Necessary and sufficient conditions for the tail 1/r⁶ with interior 4 − 3r² to bind

In the continuum in three dimensions, H = −∇² − g v(r) (ħ = 1, mass ½), with v(r) = 4 − 3r² for r < 1 and v(r) = 1/r⁶ beyond. For angular momenta ℓ = 0, 1, 2, 4, 6, 7 and 8, bound the coupling at which the first bound state appears.

Bounds and their coefficients are rounded outwards (lower bounds down, sufficient couplings up). The table of lower bounds and the errors come from the printed numbers.

With t = ln r and λ = ℓ + ½, a sector binds exactly when some w(t), which stands for √r times the radial function, has ∫(w′² + λ²w²) dt < g∫q w² dt, where q = r²v. Hölder's inequality and the sharp Sobolev inequality on the line then require g^p I(p) ≥ C(2λ)^(2p−1), with I(p) = ∫q^p dt and C = p^p Γ(p)²/((p − 1)^(p−1) Γ(2p)) (Glaser–Martin–Grosse–Thirring). p = 1 is Bargmann's condition.

I(1) = ∫₀¹ [4r − 3r³] dr + ∫₁^∞ dr/r⁵ = 2 − 3/4 + 1/4 = 3/2 = 1.5, so g ≥ 4λ/3
I(5/4) ≈ 1.37639, so g ≥ 1.9969λ^(6/5)
I(3/2) ≈ 1.30613, so g ≥ 2.1372λ^(4/3)
I(2) = ∫₀¹ [16r³ − 24r⁵ + 9r⁷] dr + ∫₁^∞ dr/r⁹ = 4 − 4 + 9/8 + 1/8 = 5/4 = 1.25, so g ≥ 2.0655λ^(3/2)
I(3) = ∫₀¹ [64r⁵ − 144r⁷ + 108r⁹ − 27r¹¹] dr + ∫₁^∞ dr/r¹³ = 32/3 − 18 + 54/5 − 9/4 + 1/12 = 13/10 = 1.3, so g ≥ 1.7692λ^(5/3)
I(4) = ∫₀¹ [256r⁷ − 768r⁹ + 864r¹¹ − 432r¹³ + 81r¹⁵] dr + ∫₁^∞ dr/r¹⁷ = 32 − 384/5 + 72 − 216/7 + 81/16 + 1/16 = 411/280 ≈ 1.46786, so g ≥ 1.5589λ^(7/4)
I(6) = ∫₀¹ [4096r¹¹ − 18432r¹³ + 34560r¹⁵ − 34560r¹⁷ + 19440r¹⁹ − 5832r²¹ + 729r²³] dr + ∫₁^∞ dr/r²⁵ = 1024/3 − 9216/7 + 2160 − 1920 + 972 − 2916/11 + 243/8 + 1/24 = 643/308 ≈ 2.08766, so g ≥ 1.3197λ^(11/6)
p → ∞ is Hardy's bound. q peaks at r ≈ 0.816, where dq/dr = 8r − 12r³ vanishes, and q ≤ 4/3 gives g ≥ 3λ²/4.

The resulting lower bounds on g are:
ℓ | p = 1 | 5/4 | 3/2 | 2 | 3 | 4 | 6 | ∞
0 | 0.666 | 0.8692 | 0.848 | 0.730 | 0.557 | 0.463 | 0.370 | 0.187
1 | 2.00 | 3.24 | 3.66 | 3.794 | 3.47 | 3.16 | 2.77 | 1.68
2 | 3.33 | 5.99 | 7.25 | 8.16 | 8.14 | 7.74 | 7.07 | 4.68
4 | 6.00 | 12.1 | 15.8 | 19.7 | 21.70 | 21.67 | 20.7 | 15.1
6 | 8.66 | 18.8 | 25.9 | 34.2 | 40.0 | 41.24 | 40.81 | 31.6
7 | 10.0 | 22.4 | 31.3 | 42.4 | 50.8 | 52.98 | 53.05 | 42.1
8 | 11.3 | 26.0 | 37.0 | 51.1 | 62.6 | 65.9 | 66.74 | 54.1

As v never rises, the s wave also needs √g ∫√v dr ≥ π/2 (Calogero–Cohn), and ∫√v dr ≈ 2.20920 gives g ≥ 0.505. Martin's s-wave condition is g² ∫v dr ∫r²v dr ≥ 1. Here ∫v dr = 4 − 1 + 1/5 = 16/5 = 3.2 and ∫r²v dr = 4/3 − 3/5 + 1/3 = 16/15 ≈ 1.06667, so g ≥ 0.541.

Any trial w gives a sufficient coupling, the left side's integral over the right's. Calogero's has a kink at r = R, and the Sobolev optimizers are smooth.
ℓ = 0: √min(r/R, R/r) with R = 0.71 gives 1/1.0294, or 0.972. √sech(ln(r/0.65)) gives (3π/8)/1.32229, or 0.891.
ℓ = 1: min(r/R, R/r)^(3/2) with R = 0.74 gives 3/0.62088, or 4.84. sech(3 ln(r/0.7)/2) gives 4/1.03678, or 3.859.
ℓ = 2: min(r/R, R/r)^(5/2) with R = 0.77 gives 5/0.43877, or 11.40. sech(5 ln(r/0.73)/2) gives (20/3)/0.790300, or 8.436.
ℓ = 4: min(r/R, R/r)^(9/2) with R = 0.78 gives 9/0.27266, or 33.1. sech²(9 ln(r/0.75)/4) gives (72/5)/0.653695, or 22.029.
ℓ = 6: min(r/R, R/r)^(13/2) with R = 0.8 gives 13/0.19615, or 66.3. sech³(13 ln(r/0.76)/6) gives (832/35)/0.570801, or 41.65.
ℓ = 7: min(r/R, R/r)^(15/2) with R = 0.8 gives 15/0.17175, or 87.4. sech³(5 ln(r/0.77)/2) gives (192/7)/0.509184, or 53.87.
ℓ = 8: min(r/R, R/r)^(17/2) with R = 0.79 gives 17/0.15250, or 111.5. sech⁵(17 ln(r/0.76)/10) gives (8704/231)/0.559344, or 67.37.

A validated node count gives the true thresholds, and relative errors are measured from the middle of its interval. The table has them for the better upper bound and for the best finite p above. Its last columns share out the latter's loss, unless that is negligible, between the two inequalities, in the true state (uncertified).
ℓ | between | upper bound's error | p | its error | Hölder's share | Sobolev's
0 | 0.87802 and 0.87803 | 1.5% | 5/4 | 1.0% | 79% | 21%
1 | 3.8416 and 3.8417 | 0.45% | 2 | 1.2% | 76% | 24%
2 | 8.3559 and 8.3560 | 0.96% | 2 | 2.3% | 70% | 30%
4 | 21.9396 and 21.9397 | 0.41% | 3 | 1.1% | 72% | 28%
6 | 41.542 and 41.543 | 0.26% | 4 | 0.73% | 73% | 27%
7 | 53.593 and 53.594 | 0.52% | 6 | 1.0% | 64% | 36%
8 | 67.141 and 67.142 | 0.34% | 6 | 0.60% | 68% | 32%